Bounding H² instead of H: the Majorana–Hubbard model on a tree of six sites

The γᵢ are Hermitian, with γᵢγⱼ + γⱼγᵢ = 2δᵢⱼ, and act on 8 states, of both fermion parities. A string is a Hermitian product such as iγ₁γ₂, and squares to 1. Enclose the lowest eigenvalue E₀ of
  (a) H = iγ₁γ₂ + 3iγ₂γ₃ + iγ₃γ₄ + iγ₃γ₅ + 3iγ₃γ₆ + 3γ₁γ₂γ₃γ₄ + 3γ₁γ₂γ₃γ₅ − 2γ₁γ₂γ₃γ₆
  (b) H = 2iγ₁γ₂ + 2iγ₂γ₃ + 2iγ₃γ₄ + 2iγ₃γ₅ + 3iγ₃γ₆ + γ₁γ₂γ₃γ₄ + γ₁γ₂γ₃γ₅ + γ₁γ₂γ₃γ₆

Bounds are rounded outwards (lower ones down, upper ones up). Percentages come from the rounded numbers as printed.

(a) A sum Σ aP of mutually anticommuting strings squares to Σ a², so it is at least −√(Σ a²). Splitting the terms into such groups,
  3iγ₂γ₃ + iγ₃γ₄ + iγ₃γ₅ + 3iγ₃γ₆ ≥ −√(9 + 1 + 1 + 9) = −2√5
  3γ₁γ₂γ₃γ₄ + 3γ₁γ₂γ₃γ₅ − 2γ₁γ₂γ₃γ₆ ≥ −√(9 + 9 + 4) = −√22
  iγ₁γ₂ ≥ −1
and E₀ ≥ −1 − 2√5 − √22 ≥ −10.1626.

In H², only commuting pairs leave cross terms:
  2(iγ₁γ₂)(iγ₃γ₄) = −2γ₁γ₂γ₃γ₄
  2(iγ₁γ₂)(iγ₃γ₅) = −2γ₁γ₂γ₃γ₅
  2(iγ₁γ₂)(3iγ₃γ₆) = −6γ₁γ₂γ₃γ₆
  2(iγ₁γ₂)(3γ₁γ₂γ₃γ₄) = −6iγ₃γ₄
  2(iγ₁γ₂)(3γ₁γ₂γ₃γ₅) = −6iγ₃γ₅
  2(iγ₁γ₂)(−2γ₁γ₂γ₃γ₆) = 4iγ₃γ₆
  2(3iγ₂γ₃)(3γ₁γ₂γ₃γ₄) = −18iγ₁γ₄
  2(3iγ₂γ₃)(3γ₁γ₂γ₃γ₅) = −18iγ₁γ₅
  2(3iγ₂γ₃)(−2γ₁γ₂γ₃γ₆) = 12iγ₁γ₆
  2(iγ₃γ₄)(3γ₁γ₂γ₃γ₄) = −6iγ₁γ₂
  2(iγ₃γ₅)(3γ₁γ₂γ₃γ₅) = −6iγ₁γ₂
  2(3iγ₃γ₆)(−2γ₁γ₂γ₃γ₆) = 12iγ₁γ₂
So H² = 43 − 2γ₁γ₂γ₃γ₄ − 2γ₁γ₂γ₃γ₅ − 6γ₁γ₂γ₃γ₆ − 6iγ₃γ₄ − 6iγ₃γ₅ + 4iγ₃γ₆ − 18iγ₁γ₄ − 18iγ₁γ₅ + 12iγ₁γ₆. Shifting H cancels γ₁γ₂γ₃γ₆: (H − 3/2)² = 181/4 − 11γ₁γ₂γ₃γ₄ − 11γ₁γ₂γ₃γ₅ − 9iγ₃γ₄ − 9iγ₃γ₅ − 5iγ₃γ₆ − 3iγ₁γ₂ − 18iγ₁γ₄ − 18iγ₁γ₅ + 12iγ₁γ₆ − 9iγ₂γ₃.

Grouping again,
  −3iγ₁γ₂ − 18iγ₁γ₄ − 18iγ₁γ₅ + 12iγ₁γ₆ ≤ √(9 + 324 + 324 + 144) = 3√89
  −9iγ₂γ₃ − 9iγ₃γ₄ − 9iγ₃γ₅ − 5iγ₃γ₆ ≤ √(81 + 81 + 81 + 25) = 2√67
  −11γ₁γ₂γ₃γ₄ − 11γ₁γ₂γ₃γ₅ ≤ √(121 + 121) = 11√2
Thus (H − 3/2)² ≤ 181/4 + 11√2 + 2√67 + 3√89 and E₀ ≥ −8.7703.

For an upper bound, start from the uniform mixture with iγ₂γ₃ = iγ₁γ₄ = −1. With c = cos θ and s = sin θ, U = exp(iθG/2) has U†PU = cP + i·sPG if P anticommutes with G. Apply U in turn for
  G = iγ₄γ₅, c₁ = 21/29, s₁ = 20/29
  G = iγ₁γ₃, c₂ = 4/5, s₂ = 3/5
  G = iγ₂γ₆, c₃ = 24/25, s₃ = −7/25
Only products of the fixed strings have nonzero means in the starting state, so ⟨iγ₁γ₂⟩ = −s₂c₃ = −72/125, ⟨iγ₂γ₃⟩ = −c₂c₃ = −96/125, ⟨iγ₃γ₄⟩ = −c₁s₂ = −63/145, ⟨iγ₃γ₅⟩ = −s₁s₂ = −12/29, ⟨iγ₃γ₆⟩ = c₂s₃ = −28/125, ⟨γ₁γ₂γ₃γ₄⟩ = −c₁c₃ = −504/725, ⟨γ₁γ₂γ₃γ₅⟩ = −s₁c₃ = −96/145, ⟨γ₁γ₂γ₃γ₆⟩ = 0. This gives ⟨H⟩ = −72/125 + 3·(−96/125) − 63/145 − 12/29 + 3·(−28/125) + 3·(−504/725) + 3·(−96/145) = −8.472.

Hence −8.7703 ≤ E₀ ≤ −8.472, a gap of 3.5% of the trial energy's depth below the spectrum's mean (at 0). Numerically (uncertified) E₀ ≈ −8.5672, so the lower bound has 68% of the slack.

(b) Grouping the terms,
  2iγ₂γ₃ + 2iγ₃γ₄ + 2iγ₃γ₅ + 3iγ₃γ₆ ≥ −√(4 + 4 + 4 + 9) = −√21
  γ₁γ₂γ₃γ₄ + γ₁γ₂γ₃γ₅ + γ₁γ₂γ₃γ₆ ≥ −√(1 + 1 + 1) = −√3
  2iγ₁γ₂ ≥ −2
and E₀ ≥ −2 − √3 − √21 ≥ −8.3147.

The cross terms are
  2(2iγ₁γ₂)(2iγ₃γ₄) = −8γ₁γ₂γ₃γ₄
  2(2iγ₁γ₂)(2iγ₃γ₅) = −8γ₁γ₂γ₃γ₅
  2(2iγ₁γ₂)(3iγ₃γ₆) = −12γ₁γ₂γ₃γ₆
  2(2iγ₁γ₂)(γ₁γ₂γ₃γ₄) = −4iγ₃γ₄
  2(2iγ₁γ₂)(γ₁γ₂γ₃γ₅) = −4iγ₃γ₅
  2(2iγ₁γ₂)(γ₁γ₂γ₃γ₆) = −4iγ₃γ₆
  2(2iγ₂γ₃)(γ₁γ₂γ₃γ₄) = −4iγ₁γ₄
  2(2iγ₂γ₃)(γ₁γ₂γ₃γ₅) = −4iγ₁γ₅
  2(2iγ₂γ₃)(γ₁γ₂γ₃γ₆) = −4iγ₁γ₆
  2(2iγ₃γ₄)(γ₁γ₂γ₃γ₄) = −4iγ₁γ₂
  2(2iγ₃γ₅)(γ₁γ₂γ₃γ₅) = −4iγ₁γ₂
  2(3iγ₃γ₆)(γ₁γ₂γ₃γ₆) = −6iγ₁γ₂
So H² = 28 − 8γ₁γ₂γ₃γ₄ − 8γ₁γ₂γ₃γ₅ − 12γ₁γ₂γ₃γ₆ − 4iγ₃γ₄ − 4iγ₃γ₅ − 4iγ₃γ₆ − 4iγ₁γ₄ − 4iγ₁γ₅ − 4iγ₁γ₆ − 14iγ₁γ₂.

Grouping again,
  −14iγ₁γ₂ − 4iγ₁γ₄ − 4iγ₁γ₅ − 4iγ₁γ₆ ≤ √(196 + 16 + 16 + 16) = 2√61
  −4iγ₃γ₄ − 4iγ₃γ₅ − 4iγ₃γ₆ ≤ √(16 + 16 + 16) = 4√3
  −8γ₁γ₂γ₃γ₄ − 8γ₁γ₂γ₃γ₅ − 12γ₁γ₂γ₃γ₆ ≤ √(64 + 64 + 144) = 4√17
Thus H² ≤ 28 + 4√3 + 4√17 + 2√61 and E₀ ≥ −8.1879.

For an upper bound, start from the uniform mixture with iγ₁γ₂ = iγ₃γ₆ = −1. Apply U in turn for
  G = iγ₅γ₆, c₁ = 4/5, s₁ = −3/5
  G = iγ₄γ₆, c₂ = 4/5, s₂ = −3/5
  G = iγ₁γ₃, c₃ = 24/25, s₃ = −7/25
Then ⟨iγ₁γ₂⟩ = −c₃ = −24/25, ⟨iγ₂γ₃⟩ = s₃ = −7/25, ⟨iγ₃γ₄⟩ = c₁s₂c₃ = −288/625, ⟨iγ₃γ₅⟩ = s₁c₃ = −72/125, ⟨iγ₃γ₆⟩ = −c₁c₂c₃ = −384/625, ⟨γ₁γ₂γ₃γ₄⟩ = c₁s₂ = −12/25, ⟨γ₁γ₂γ₃γ₅⟩ = s₁ = −3/5, ⟨γ₁γ₂γ₃γ₆⟩ = −c₁c₂ = −16/25. This gives ⟨H⟩ = 2·(−24/25) + 2·(−7/25) + 2·(−288/625) + 2·(−72/125) + 3·(−384/625) − 12/25 − 3/5 − 16/25 = −8.1168.

Hence −8.1879 ≤ E₀ ≤ −8.1168, a gap of 0.88% of the trial energy's depth below the spectrum's mean (at 0). Numerically E₀ ≈ −8.1504, so the lower bound has 53% of the slack.